Two-electron density-matrix bounds for carbonyl selenide (OCSe), (16e, 12o)

The model geometry is linear, with these bond lengths in Å: C–O 1.15; C–Se 1.71. H is the Coulomb Hamiltonian of 16 electrons in the 12 natural orbitals of a ¹A₁ CASSCF/cc-pVTZ solution, with 16 inner orbitals (9 a₁, 1 a₂, 3 b₁, 3 b₂) kept full. This finite model is defined by its integrals in double precision, and its lower bounds say nothing about the continuum.

Orbitals (C2v labels; main atomic weights):
1 (a₁): mainly s (σ); Se 4s 85%
2 (a₁): σ on O; O 2s 81%
3 (b₁), 4 (b₂): π(C–Se); Se 4p 76%, C 2p 23%
5 (a₁): σ(C–O); O 2p 55%, C 2s 30%
6 (a₁): σ(C–O, C–Se); Se 4p 36%, C 2p 34%
7 (b₁), 8 (b₂): π(C–O); O 2p 75%, C 2p 17%
9 (b₁), 10 (b₂): π*(C–O, C–Se); C 2p 58%, O 2p 23%
11 (a₁): σ*(C–O, C–Se); C 2s 42%, Se 4p 38%
12 (a₁): σ*(C–O, C–Se); C 2p 41%, O 2p 14%, Se 4p 14%, non-valence 11%

The determinant Φ with occupations |222222220000⟩ lies at −2512.6652 hartree. E is H's lowest singlet eigenvalue, in millihartree (mEh) from there, and −E will be called the correlation energy. How closely does each positivity condition bound E, and what does it forbid?

Energy bounds are rounded outwards (lower ones down, upper ones up). The gaps and percentages that follow come from the printed numbers, and are rounded down where marked ≥.

⟨H⟩ is linear in the one- and two-electron density matrices (the moments), so its minimum under conditions that every state obeys is a lower bound, here certified in interval arithmetic. The minimizing moments are called the optimum. With annihilators a, occupations n = a†a and their total N, ⟨B†B⟩ ≥ 0 for any linear combination B of monomials aa (D), a†a† (Q) or a†a (G). For aaa (T1) or a†aa (T2), the three-electron terms cancel in ⟨B†B + BB†⟩ ≥ 0. The moments are spin-invariant, and obey the sum rules ⟨X(N − 16)⟩ = ⟨XS_z⟩ = 0 for X = 1 or a†a. So the 16 electrons form 36 singlet and 84 triplet pairs, and the 8 holes 10 and 18. The 1,599 distinct moments fill blocks of these sizes.
operators | A₁ | A₂ | B₁ | B₂
D, Q, spin 0 | 33 | 9 | 18 | 18
D, Q, spin 1 | 21 | 9 | 18 | 18
G, spin 0 | 54 | 18 | 36 | 36
G, spin 1 | 54 | 18 | 36 | 36
T1, spin 1/2 | 178 | 108 | 143 | 143
T1, spin 3/2 | 56 | 54 | 55 | 55
T2, spin 1/2 | 540 | 324 | 432 | 432
T2, spin 3/2 | 234 | 162 | 198 | 198

H couples Φ by V = 240 mEh to a function with occupations |222222111100⟩ that lies Δ = 1370 above it, so those two alone reach about Δ/2 − √(V² + Δ²/4) = −41. Full CI (18,153 ¹A₁ functions) gives a state Ψ with the leading weights |222222220000⟩ 0.915, |222222111100⟩ 0.015, |222222022000⟩ 0.0089, |222222200200⟩ 0.0089, |221221221010⟩ 0.0040, |222121220110⟩ 0.0040 and occupations 1.998, 1.998, 1.983, 1.983, 1.980, 1.971, 1.954, 1.954, 0.063, 0.063, 0.033, 0.019. Ψ proves E ≤ −167.467 and is numerically exact, so a lower bound's gap to that is its own slack. Among cheaper upper bounds, CISD (173 functions) gives −151.3, CISDT (1,093 functions) gives −157.7 and CISDTQ (4,305 functions) gives −166.60.

In the ladder, Pauli caps each spin orbital at one electron. An eigenvalue is the least value of a condition's mean square over B with coefficients of norm 1, and the last column has those below −10⁻⁵ of the next two conditions, at each optimum.
conditions | E ≥ | gap | gap over −E | seconds | eigenvalues
D | −28546 | 28378.533 | 16946% | 1.5 | Q −6.9, G −56
D+Pauli | −21084 | 20916.533 | 12490% | 1.4 | Q −1.0, G −14
DQ | −1197 | 1029.533 | 615% | 1.2 | G −1.7, T1 −0.38
DG | −229.9 | 62.433 | 37% | 1.9 | Q −0.080, T1 −0.071
DQG | −189.4 | 21.933 | 13% | 2.1 | T1 −0.0064, T2 −0.0098
DQG+T1 | −183.30 | 15.833 | 9.5% | 4.8 | T2 −0.0080
DQG+T2 | −168.671 | 1.204 | 0.72% | 45 | –
DQG+T1+T2 | −168.671 | 1.204 | 0.72% | 48 | –

D alone lets orbital 1 [mainly s (σ)] hold 7.78 electrons, and Pauli closes 26% of the D gap.

The D+Pauli optimum violates Q, for example on orbital 2 [σ on O]. For B = a†₂↑a†₂↓, B†B = (1−n₂↑)(1−n₂↓) = 1 − n₂↑ − n₂↓ + n₂↑n₂↓ has the mean 0.001 in Ψ, but −0.963 in that optimum. In all, Q closes 95% of the D+Pauli gap. Imposing this inequality alone gives E ≥ −20661, or 2.1% of the gain from Q.

The DQ optimum violates G, for example on orbitals 3, 4 [π(C–Se)] and 9, 10 [π*(C–O, C–Se)]. Take B₁ = a†₄↓a₁₀↓ and B₂ = a†₃↑a₉↑.
rounded mean of | Ψ | DQ
B₁†B₁ = (1−n₄↓)n₁₀↓ = n₁₀↓ − n₄↓n₁₀↓ | 0.008 | −0.004
B₂†B₂ = (1−n₃↑)n₉↑ = n₉↑ − n₃↑n₉↑ | 0.008 | −0.004
B₁†B₂ = a†₁₀↓a₄↓a†₃↑a₉↑ = −a†₃↑a†₁₀↓a₉↑a₄↓ | −0.006 | 0.250
The last column's −0.004 for B₁ is already impossible, and the cross term makes it worse. For B = B₁ − B₂, ⟨B†B⟩ = −0.004 − 0.004 − 2×0.250 = −0.508, against 0.028 in Ψ. In all, G closes 98% of the DQ gap. Imposing this 2×2 block alone gives E ≥ −1193, or 0.4% of the gain from G. All of G on these 4 orbitals gives E ≥ −1181, or 1.6% of that gain.

The DG optimum violates Q, for example on orbitals 3, 4 [π(C–Se)]. Take B₁ = a†₃↑a†₃↓ and B₂ = a†₄↑a†₄↓.
rounded mean of | Ψ | DG
B₁†B₁ = (1−n₃↑)(1−n₃↓) = 1 − n₃↑ − n₃↓ + n₃↑n₃↓ | 0.003 | −0.004
B₂†B₂ = (1−n₄↑)(1−n₄↓) = 1 − n₄↑ − n₄↓ + n₄↑n₄↓ | 0.003 | −0.004
B₁†B₂ = a₃↓a₃↑a†₄↑a†₄↓ = a†₄↑a†₄↓a₃↓a₃↑ | 0.001 | −0.016
The last column's −0.004 for B₁ is already impossible, and the cross term makes it worse. For B = B₁ + B₂, ⟨B†B⟩ = −0.004 − 0.004 − 2×0.016 = −0.040, against 0.008 in Ψ. In all, Q closes 65% of the DG gap. Imposing this 2×2 block alone gives E ≥ −229.5, or 1.0% of the gain from Q. All of Q on these 2 orbitals gives E ≥ −229.4, or 1.2% of that gain.

The DQG optimum violates T1, for example on orbitals 5 [σ(C–O)], 6 [σ(C–O, C–Se)] and 11, 12 [σ*(C–O, C–Se)]. Take B₁ = a₁₂↑a₁₁↓a₁₁↑, B₂ = a₁₂↑a₆↓a₆↑ and B₃ = a₁₂↑a₆↓a₅↑ (braces are anticommutators).
rounded mean of | Ψ | DQG
{B₁†, B₁} = n₁₁↑n₁₁↓n₁₂↑ + (1−n₁₁↑)(1−n₁₁↓)(1−n₁₂↑) = 1 − n₁₁↑ − n₁₁↓ − n₁₂↑ + n₁₁↑n₁₁↓ + n₁₁↑n₁₂↑ + n₁₁↓n₁₂↑ | 0.9647 | 0.9636
{B₂†, B₂} = n₆↑n₆↓n₁₂↑ + (1−n₆↑)(1−n₆↓)(1−n₁₂↑) | 0.0064 | 0.0033
{B₃†, B₃} = n₅↑n₆↓n₁₂↑ + (1−n₅↑)(1−n₆↓)(1−n₁₂↑) | 0.0055 | 0.0030
{B₁†, B₂} = [n₁₂↑ + (1−n₁₂↑)]a†₁₁↑a†₁₁↓a₆↓a₆↑ = a†₁₁↑a†₁₁↓a₆↓a₆↑ | −0.0457 | −0.0552
{B₁†, B₃} = [n₁₂↑ + (1−n₁₂↑)]a†₁₁↑a†₁₁↓a₆↓a₅↑ = a†₁₁↑a†₁₁↓a₆↓a₅↑ | −0.0109 | 0.0018
{B₂†, B₃} = [n₆↓n₁₂↑ − (1−n₆↓)(1−n₁₂↑)]a†₆↑a₅↑ = −(1 − n₆↓ − n₁₂↑)a†₆↑a₅↑ | 0.0034 | 0.0037
For B = B₁ + 11B₂ − 8B₃, the last column gives ⟨B†B + BB†⟩ = 0.9636 + 121×0.0033 + 64×0.0030 − 22×0.0552 − 16×0.0018 − 176×0.0037 = −0.3395, against 0.6617 in Ψ. In all, T1 closes 28% of the DQG gap. Imposing this 3×3 block alone gives E ≥ −189.2, or 3.3% of the gain from T1. All of T1 on these 4 orbitals gives E ≥ −188.7, or 11% of that gain.

The DQG optimum violates T2, for example on orbitals 5 [σ(C–O)], 6 [σ(C–O, C–Se)] and 11, 12 [σ*(C–O, C–Se)]. Take B₁ = a†₆↓a₁₂↑a₁₁↑, B₂ = a†₁₁↓a₁₂↑a₅↑ and B₃ = a†₁₁↓a₁₂↑a₆↑.
rounded mean of | Ψ | DQG
{B₁†, B₁} = (1−n₆↓)n₁₁↑n₁₂↑ + n₆↓(1−n₁₁↑)(1−n₁₂↑) = n₆↓ − n₆↓n₁₁↑ − n₆↓n₁₂↑ + n₁₁↑n₁₂↑ | 0.9655 | 0.9676
{B₂†, B₂} = n₅↑(1−n₁₁↓)n₁₂↑ + (1−n₅↑)n₁₁↓(1−n₁₂↑) | 0.0062 | 0.0055
{B₃†, B₃} = n₆↑(1−n₁₁↓)n₁₂↑ + (1−n₆↑)n₁₁↓(1−n₁₂↑) | 0.0056 | 0.0029
{B₁†, B₂} = −[n₁₂↑ + (1−n₁₂↑)]a†₁₁↑a†₁₁↓a₆↓a₅↑ = −a†₁₁↑a†₁₁↓a₆↓a₅↑ | 0.0109 | −0.0018
{B₁†, B₃} = −[n₁₂↑ + (1−n₁₂↑)]a†₁₁↑a†₁₁↓a₆↓a₆↑ = −a†₁₁↑a†₁₁↓a₆↓a₆↑ | 0.0457 | 0.0552
{B₂†, B₃} = [(1−n₁₁↓)n₁₂↑ − n₁₁↓(1−n₁₂↑)]a†₅↑a₆↑ = −(n₁₁↓ − n₁₂↑)a†₅↑a₆↑ | 0.0032 | 0.0042
For B = B₁ + 6B₂ − 11B₃, the last column gives ⟨B†B + BB†⟩ = 0.9676 + 36×0.0055 + 121×0.0029 − 12×0.0018 − 22×0.0552 − 132×0.0042 = −0.2739, against 0.5693 in Ψ. In all, T2 closes 95% of the DQG gap. Imposing this 3×3 block alone gives E ≥ −189.2, or 1.0% of the gain from T2. All of T2 on these 4 orbitals gives E ≥ −188.5, or 4.3% of that gain.

The DQG+T1 optimum violates T2, for example on orbitals 2 [σ on O], 5 [σ(C–O)] and 12 [σ*(C–O, C–Se)]. Take B₁ = a†₅↓a₁₂↓a₂↑ and B₂ = a†₂↓a₁₂↓a₂↑.
rounded mean of | Ψ | DQG+T1
{B₁†, B₁} = n₂↑(1−n₅↓)n₁₂↓ + (1−n₂↑)n₅↓(1−n₁₂↓) = n₅↓ − n₂↑n₅↓ + n₂↑n₁₂↓ − n₅↓n₁₂↓ | 0.00400 | 0.00456
{B₂†, B₂} = n₂↑(1−n₂↓)n₁₂↓ + (1−n₂↑)n₂↓(1−n₁₂↓) | 0.00042 | 0.00000
{B₁†, B₂} = −[n₂↑n₁₂↓ − (1−n₂↑)(1−n₁₂↓)]a†₂↓a₅↓ = (1 − n₂↑ − n₁₂↓)a†₂↓a₅↓ | 0.00055 | 0.00085
In the last column B₂ has a mean square of about zero, which by Cauchy–Schwarz leaves no room for such a cross term. For B = B₁ − 4B₂, ⟨B†B + BB†⟩ = 0.00456 + 16×0.00000 − 8×0.00085 = −0.00224, against 0.00632 in Ψ. In all, T2 closes 92% of the DQG+T1 gap. Imposing this 2×2 block alone gives E ≥ −183.28, or 0.1% of the gain from T2. All of T2 on these 3 orbitals gives E ≥ −183.25, or 0.3% of that gain.

The optima's moments, here and above, are uncertified. In this selection, n with no arrow counts both spins, and S is an orbital's spin.
rounded mean of | Ψ | DQG+T1+T2 | DQG+T1 | DQG | DQ
n₁ | 1.998 | 1.998 | 1.997 | 1.998 | 1.977
n₂ | 1.998 | 1.998 | 1.996 | 1.997 | 1.745
n₃, n₄ | 1.983 | 1.982 | 1.976 | 1.976 | 1.498
n₅ | 1.980 | 1.979 | 1.977 | 1.974 | 1.652
n₆ | 1.971 | 1.970 | 1.969 | 1.966 | 1.611
n₇, n₈ | 1.954 | 1.953 | 1.948 | 1.946 | 1.663
n₉, n₁₀ | 0.063 | 0.065 | 0.074 | 0.076 | 0.799
n₁₁ | 0.033 | 0.034 | 0.042 | 0.044 | 0.757
n₁₂ | 0.019 | 0.019 | 0.022 | 0.023 | 0.338
a†₉↑a†₉↓a₇↓a₇↑ | −0.095 | −0.096 | −0.105 | −0.107 | −0.226
a†₁₁↑a†₁₁↓a₆↓a₆↑ | −0.046 | −0.046 | −0.048 | −0.055 | −0.098
a†₉↑a†₉↓a₃↓a₃↑ | −0.041 | −0.042 | −0.051 | −0.050 | −0.093
S₇·S₉ | −0.016 | −0.015 | −0.015 | −0.015 | −0.009
S₆·S₁₁ | −0.008 | −0.008 | −0.009 | −0.010 | −0.015

So −168.671 ≤ E ≤ −167.467. CISD provably holds at least 151.3/189.4 ≥ 79.8% of the correlation energy by DQG, and 151.3/168.671 ≥ 89.7% by DQG+T1+T2.